Ground-state phase diagram of the Ising model on the bcc lattice

The infinite bcc lattice consists of the integer points (x, y, z) with all three coordinates even or all odd, with metric R² = x² + y² + z². Each site has a spin σ = ±1, and H = Σ J σᵢσⱼ, counting each pair once, with couplings labelled by symmetry class.

class | R² | example | pairs per site
1 | 3 | (0,0,0) to (1,1,1) | 4
3 | 8 | (0,0,0) to (2,2,0) | 6

Bound the ground-state energy per site, E₀, for all real J₁ and J₃.

With spatial averages C = ⟨σᵢσⱼ⟩, the energy per site is E = 4J₁C₁ + 6J₃C₃. An inequality that holds in every state of a small cluster can be averaged over all the cluster's symmetry images. That makes it a linear constraint on these moments in any configuration, periodic or not. Below, a, b, c, … are the values on a cluster's sites, in order, and brackets give the classes of their pairs.

On the triangle a (0,0,0), b (2,2,0), c (1,1,1) [ac, bc in class 1; ab in 3], ⟨(a+b−c)²⟩ = 3 − 4C₁ + 2C₃ ≥ 1, as the sum is odd, so L₁ = 1 − 2C₁ + C₃ ≥ 0.
On the sites of L₁, (a+b+c)² ≥ 1 gives L₂ = 1 + 2C₁ + C₃ ≥ 0.
On the centred tetrahedron a (0,0,0), b (2,2,0), c (1,1,1), d (2,0,2), e (0,2,2) [ac, bc, cd, ce in 1; ab, ad, ae, bd, be, de in 3], ⟨(a+b−c+d+e)²⟩ = 5 − 8C₁ + 12C₃ ≥ 1, so L₃ = 1 − 2C₁ + 3C₃ ≥ 0.
On the sites of L₃, ⟨(a+b+c+d+e)²⟩ = 5 + 8C₁ + 12C₃ ≥ 1, so L₄ = 1 + 2C₁ + 3C₃ ≥ 0.

These, with the obvious 1 − C₃ ≥ 0, enclose a polygon with 5 vertices. As E is linear, its least value at a vertex bounds E₀ from below.

vertex | k with Lₖ = 0 | C₁ | C₃ | E
I | 1 | 1 | 1 | 4J₁ + 6J₃
II | 3, 4 | 0 | −1/3 | −2J₃
III | 2 | −1 | 1 | 6J₃ − 4J₁
IV | 1, 3 | 1/2 | 0 | 2J₁
V | 2, 4 | −1/2 | 0 | −2J₁

Periodic structures realize these:
I: σ = +1 everywhere.
II: σ = −1 only where x − z ≡ 0 mod 4 (2-site cell).
III: σ = −1 only where x ≡ 0 mod 2 (2-site cell, B2 order).
IV: σ = −1 only where x − z ≡ 0, 2 mod 8 (4-site cell).
V: σ = −1 only where 3x − z ≡ 0, 2 mod 8 (4-site cell).

As all 5 are realized, the bound is always exact. A realized vertex is a ground state wherever no adjacent vertex (in brackets) is lower:
I: J₁ ≤ 0 (III), J₁ + 3J₃ ≤ 0 (IV).
II: J₁ + J₃ ≥ 0 (IV), J₃ ≥ J₁ (V).
III: J₁ ≥ 0 (I), J₁ ≥ 3J₃ (V).
IV: J₁ + 3J₃ ≥ 0 (I), J₁ + J₃ ≤ 0 (II).
V: J₁ ≥ J₃ (II), 3J₃ ≥ J₁ (III).

The last table starts from the box in which each moment has its own range, and admits the Lₖ by cluster size. It counts the region's vertices and those that a structure realizes. The searches whose results were kept took 0.04 s, with candidate clusters and inequalities already listed.

inequalities | vertices | realized | relative area
none | 4 | 2 | 2.40
up to 3 sites | 3 | 2 | 1.20
up to 5 sites | 5 | 5 | 1.00